The mixture A₂B₂C in a three-dimensional trap, with Coulomb forces

Two bosons A of mass 1, two bosons B of mass 4 and one particle C of mass 1 move in ℝ³, each with p²/2m + ½mx² (ħ = ω = 1). A pair at distance r has V = 2.25/r for AA, V = 1.5/r for AB, V = 0.75/r for AC, V = 1/r for BB and V = 0.5/r for BC. E is the ground-state energy.

Bounds, including those on the pairs' levels, are rounded outwards (lower ones down, upper ones up). The gap and its percentage come from the printed numbers.

The total mass is 2 + 8 + 1 = 11. Post's identity makes H − 3/2 a sum of pair terms ½wp² + ½kr² + V, with k = mm′/11 and w = (m + m′)²/(11mm′). Bazley's projection certifies their levels.
pair | number | k | w | √(wk) | first order | level ≥
AA | 1 | 1/11 | 4/11 | 0.1818 | 0.2727 + 1.7952 | 1.3200
AB | 4 | 4/11 | 25/44 | 0.4545 | 0.6818 + 1.5139 | 1.8216
AC | 2 | 1/11 | 4/11 | 0.1818 | 0.2727 + 0.5984 | 0.7243
BB | 1 | 16/11 | 4/11 | 0.72727 | 1.0909 + 1.5958 | 2.3857
BC | 2 | 4/11 | 25/44 | 0.4545 | 0.6818 + 0.5046 | 1.1297
So E ≥ 1.5 + 1.3200 + 4 × 1.8216 + 2 × 0.7243 + 2.3857 + 2 × 1.1297 = 16.2001.

The internal kinetic energy of A₂ and B₂ can be reshared, since any normalized mix of pᵢ − P/N, pⱼ − P′/N′ and two species' relative momentum is conjugate to r, with P and P′ their total momenta. A share s from N bosons of total mass M gives like pairs w = 4s/M, and n unlike pairs √w = Σ√(s(N − 1)²/Mn) + √((M + M′)²/11MM′n). A gives 0.16 (was 2/11) to AA, 0.75 (was 8/11) to AB and 0.09 (was 1/11) to AC; B gives 0.16 (was 2/11) to AB, 0.73 (was 8/11) to BB and 0.11 (was 1/11) to BC (0.92 s to optimize).
pair | w, rounded down | √(wk) | first order | level ≥
AA | 0.16 × 2 ≥ 0.32000 | 0.17056 | 0.2558 + 1.8535 | 1.3097
AB | [√(0.75 × 1/8) + √(0.16 × 1/32) + √(25/176)]² ≥ 0.56819 | 0.4545 | 0.6818 + 1.5139 | 1.8216
AC | [√(0.09 × 1/4) + √(9/44)]² ≥ 0.36272 | 0.1816 | 0.2724 + 0.5988 | 0.7240
BB | 0.73 × 1/2 ≥ 0.36500 | 0.72864 | 1.0930 + 1.5943 | 2.3871
BC | [√(0.11 × 1/16) + √(81/176)]² ≥ 0.57960 | 0.45909 | 0.6886 + 0.5021 | 1.1350
Now E ≥ 1.5 + 1.3097 + 4 × 1.8216 + 2 × 0.7240 + 2.3871 + 2 × 1.1350 = 16.2012.

From above take exp(−½Σar²), with a = −0.031 for AA, 0.2 for AB, 0.039 for AC, 0.85 for BB and 0.28 for BC. A pair has ⟨r²⟩ = (3/2)R and ⟨1/r⟩ = 2/√(πR), where R is its resistance in a network of conductances a. Modes within A have stiffness −2 × 0.031 + 2 × 0.2 + 1 × 0.039 = 0.377 and within B have stiffness 2 × 0.2 + 2 × 0.85 + 1 × 0.28 = 2.38. Energies are rounded up.
pair | R | (3/4)a(1/m + 1/m′) | (3/4)kR | ⟨V⟩ | all such pairs
AA | 2/0.377 ≈ 5.305 | −0.0465 | 0.3618 | 1.1023 | 1.4176
AB | (1/2)/0.377 + (1/2)/2.38 + 1/0.8685 ≈ 2.688 | 0.1875 | 0.7331 | 1.0324 | 7.8120
AC | (1/2)/0.377 + 1/0.4074 ≈ 3.781 | 0.0585 | 0.2578 | 0.4353 | 1.5032
BB | 2/2.38 ≈ 0.84034 | 0.3188 | 0.9168 | 1.2310 | 2.4666
BC | (1/2)/2.38 + 1/0.63107 ≈ 1.7947 | 0.2625 | 0.4895 | 0.4212 | 2.3464
With the centre of mass, E ≤ 17.0458.

So 16.2012 ≤ E ≤ 17.0458. The gap 0.8446 is 10% of the trial state's Σ|⟨V⟩| = 8.18, and resharing gained little. Gaussians of the unrounded widths overshoot the reshared levels by totals of 0.1996 for AA, 0.4098 for AB, 0.0821 for AC, 0.0865 for BB and 0.0358 for BC, leaving 0.0308 for the trial state's extra kinetic energy and rounding.

Scaling every V gives:
V for AB | A's share to AB | Post | reshared | upper
0.3/r | 0.77 | 9.641 | 9.644 | 9.714
6/r | 0.74 | 32.614 | 32.614 | 36.687